Free energy of the spin-½ XXZ model on the pyrochlore lattice at T = 12

The infinite pyrochlore lattice has sites A, B, C and D in each cell (x,y,z). The bonds are A–B, A–B(−1,0,0), A–C, A–C(0,−1,0), A–D, A–D(0,0,−1), B–C, B–C(1,−1,0), B–D, B–D(1,0,−1), C–D, C–D(0,1,−1) and their translates, where a bare letter means cell 0. Each site has Pauli matrices X, Y, Z, and H is the sum of XᵢXⱼ + YᵢYⱼ + 4 ZᵢZⱼ over bonds. Bound f = −T ln tr e^(−H/T) per site.

Bounds are rounded outwards (lower ones down, upper ones up). Gaps and their scale Δ come from the printed numbers, and Δ is rounded up.

Cover the lattice with copies of a tile of N sites. The product of their Gibbs states gives Nf ≤ −T ln tr e^(−H_tile/T) + ⟨cut bonds⟩ (Gibbs–Bogoliubov). For a lower bound, put bonds related by H's symmetries in one class, and divide each coupling in the tile by the share of its class that the tiles keep. H is then the mean of that tiling's symmetric images, and as f is concave in H, Nf is at least the scaled tile's free energy.

The tile 1 = A, 2 = B, 3 = C, 4 = D has these levels, with Sᶻ = ΣZᵢ/2.
Sᶻ = 0: on ↑↑↓↓, ↑↓↑↓, ↑↓↓↑, ↓↑↑↓, ↓↑↓↑, ↓↓↑↑, [−8, 2, 2, 2, 2, 0; 2, −8, 2, 2, 0, 2; 2, 2, −8, 0, 2, 2; 2, 2, 0, −8, 2, 2; 2, 0, 2, 2, −8, 2; 0, 2, 2, 2, 2, −8] gives −12 (×2), −8 (×3), 0
Sᶻ = ±1: on ↑↑↑↓, ↑↑↓↑, ↑↓↑↑, ↓↑↑↑, [0, 2, 2, 2; 2, 0, 2, 2; 2, 2, 0, 2; 2, 2, 2, 0] gives −2 (×3), 6
Sᶻ = ±2: 24
The trace is 2e^(1) + 3e^(2/3) + 6e^(1/6) + 1 + 2e^(−1/2) + 2e^(−2) ≈ 20.852, and the cut bonds average zero, so f ≤ −9.1123. Scaling 1–2, 1–3, 2–3, 1–4, 2–4, 3–4 by 2 makes the trace 2e^(2) + 3e^(4/3) + 6e^(1/3) + 1 + 2e^(−1) + 2e^(−4) ≈ 36.305, so f ≥ −10.7759.

These are the bounds from the most compact tiles found, with times that leave out that search.
N | bonds kept | f ≥ | f ≤ | time
4 | 6 of 12 | −10.7759 | −9.1123 | 0.02 s
8 | 13 of 24 | −10.7714 | −9.2039 | 0.05 s
12 | 21 of 36 | −10.5983 | −9.2602 | 3 s

Now order the sites by z, then y, then x, then letter. Give each a shield, a few earlier sites, and let h be its bonds to earlier sites. By strong subadditivity, f is at least the mean over sites of ⟨h⟩ − T[S(site and shield) − S(shield)]. Each term alone is at least −T ln λmax(R), where R is e^(−h/T) traced over the site.
A has the earlier neighbours B(−1,0,0), C(0,−1,0), D(0,0,−1), and R has eigenvalues 2.132 (×4), 2.240 (×2), 3.163 (×2). Its shield then grows by D(0,1,−1), C(1,−1,0).
B has the earlier neighbours A, C(1,−1,0), D(1,0,−1), and R has eigenvalues 2.132 (×4), 2.240 (×2), 3.163 (×2). Its shield then grows by D(0,1,−1), D(1,1,−1).
C has the earlier neighbours B, A, D(0,1,−1), and R has eigenvalues 2.132 (×4), 2.240 (×2), 3.163 (×2). Its shield then grows by D(0,2,−1), D(−1,2,−1).
D has the earlier neighbours C, B, A, and R has eigenvalues 2.132 (×4), 2.240 (×2), 3.163 (×2). Its shield then grows by D(−1,0,0), D(1,−1,0).
So −3 ln(3.163 × 3.163 × 3.163 × 3.163) gives f ≥ −13.82. The Markov entropy decomposition instead minimizes that mean over density matrices that agree wherever their images under H's symmetries overlap, with shields grown to k sites. Its gap to the best tiling's f ≤ −9.2602 is given relative to Δ = 1.60, the most that the best lower bound lets f lie below −T ln 2.
k | unknown averages | f ≥ | gap/Δ | time
3 | 16 | −10.0082 | 47% | 0.4 s
4 | 147 | −9.9219 | 41% | 2 s
5 | 737 | −9.9158 | 41% | 13 s

These are some uncertified averages in the density matrices that attain those bounds, with a dash where none of them holds the sites.
average | k = 3 | k = 4 | k = 5
⟨XX⟩ on A, B | −0.085 | −0.081 | −0.081
⟨ZZ⟩ on A, B | −0.190 | −0.186 | −0.186
⟨ZZ⟩ on A, D(0,1,−1) | 0.320 | 0.091 | 0.068
⟨ZZ⟩ on B(−1,0,0), D(0,1,−1) | – | −0.110 | −0.042
⟨ZZ⟩ on C(0,−1,0), D(0,1,−1) | – | −0.140 | −0.112
⟨ZZ⟩ on D(0,0,−1), D(0,1,−1) | – | 0.027 | 0.010
⟨ZZ⟩ on B, D(0,2,−1) | – | 0.300 | 0.248
⟨ZZ⟩ on A, D(0,2,−1) | – | 0.300 | 0.248

With translations as the only lattice symmetry, k = 4 gives −10.0051. For comparison, the high-temperature series −T ln 2 − 27T⁻¹ + 120T⁻² − (219/2)T⁻³ is no bound. It is set beside the bounds on f here.
T | k = 4 ≥ | tiles ≤ | series
48 | −33.786 | −33.572 | −33.782
24 | −17.580 | −17.188 | −17.560
12 | −9.922 | −9.260 | −9.798
6 | −6.636 | −5.609 | −5.832
3 | −5.592 | −4.094 | −1.802